Building the Kantorovich potential of three electrons on 6 sites of a simple cubic lattice

A finite lattice model has three electrons, at most one per site. The sites are A (0,1,0), B (1,1,0), C (2,1,0), D (0,0,1), E (0,1,1), F (1,1,1). The Coulomb pair energy 100/r is rounded to w = 100, 71, 58, 50, 45, 41 at squared distances r² = 1, 2, 3, 4, 5, 6. The mean occupations are ρ = A 0.9, B 0.5, C 0.3, D 0.4, E 0.5, F 0.4. A plan is a mixture of configurations (lists of occupied sites) with these means, and V is the least mean repulsion of any plan. No quantum state with these occupations has less.

The pair energies are
    B   C  D   E   F
A 100  50 71 100  71
B     100 58  71 100
C         41  45  71
D            100  71
E                100

Given any potential u on the sites, call a configuration's repulsion minus its sum of u its net energy. If c is the lowest of the 20 net energies, averaging gives V ≥ c + Σ u_i ρ_i. Start from the Hartree potential Σ_{j≠i} w_ij ρ_j, rounded: u = A 172, B 219, C 162, D 184, E 219, F 214. The lowest is BDE, with c = 229 − 219 − 184 − 219 = −393, so V ≥ −393 + 581.6 = 188.6.

If every lowest configuration has at most k electrons in a set S, but ρ(S) > k, raising u on S by δ gains δ(ρ(S) − k), until a fuller configuration ties. Each step scans many sets for an S with a large gain. It lists the configurations that are lowest, then one that ties with them soonest and its present net energy.
1. S = A has ρ = 0.9 but gets none from BDE. ACE has 1 there, at 195 − 172 − 162 − 219 = −358, so δ = 35. Now u = (207, 219, 162, 184, 219, 214), c = −393, V ≥ 220.1.
2. S = AB has ρ = 1.4 but gets 1 from ACE, BDE. ABD has 2 there, at 229 − 207 − 219 − 184 = −381, so δ = 12. Now u = (219, 231, 162, 184, 219, 214), c = −405, V ≥ 224.9.
3. S = ABEF has ρ = 2.3 but gets 2 from ABD, ACE, BDE. ABE has 3 there, at 271 − 219 − 231 − 219 = −398, so δ = 7. Now u = (226, 238, 162, 184, 226, 221), c = −419, V ≥ 227.
4. S = F has ρ = 0.4 but gets none from ABD, ABE, ACE, BDE. ADF has 1 there, at 213 − 226 − 184 − 221 = −418, so δ = 1. Now u = (226, 238, 162, 184, 226, 222), c = −419, V ≥ 227.4.
5. S = BCF has ρ = 1.2 but gets 1 from ABD, ABE, ACE, ADF, BDE. ACF has 2 there, at 192 − 226 − 162 − 222 = −418, so δ = 1. Now u = (226, 239, 163, 184, 226, 223), c = −420, V ≥ 227.6.

The lowest configurations can now be mixed into ρ, and such a plan attains the bound:
probability | configuration | repulsion | sum of u
0.3 | ABE | 100 + 100 + 71 = 271 | 691
0.2 | ACF | 50 + 71 + 71 = 192 | 612
0.2 | ADF | 71 + 71 + 71 = 213 | 633
0.1 | ABD | 100 + 71 + 58 = 229 | 649
0.1 | ACE | 50 + 100 + 45 = 195 | 615
0.1 | BDE | 58 + 71 + 100 = 229 | 649
Hence V = 0.3·271 + 0.2·192 + 0.2·213 + 0.1·229 + 0.1·195 + 0.1·229 = 227.6, which is 62.92 below the mean field, Σ_{i<j} w_ij ρ_i ρ_j = 290.52. Relative to that 62.92, the gap was 62% initially, 12% after step 1, 0.95% after step 3 and 0.32% after step 4.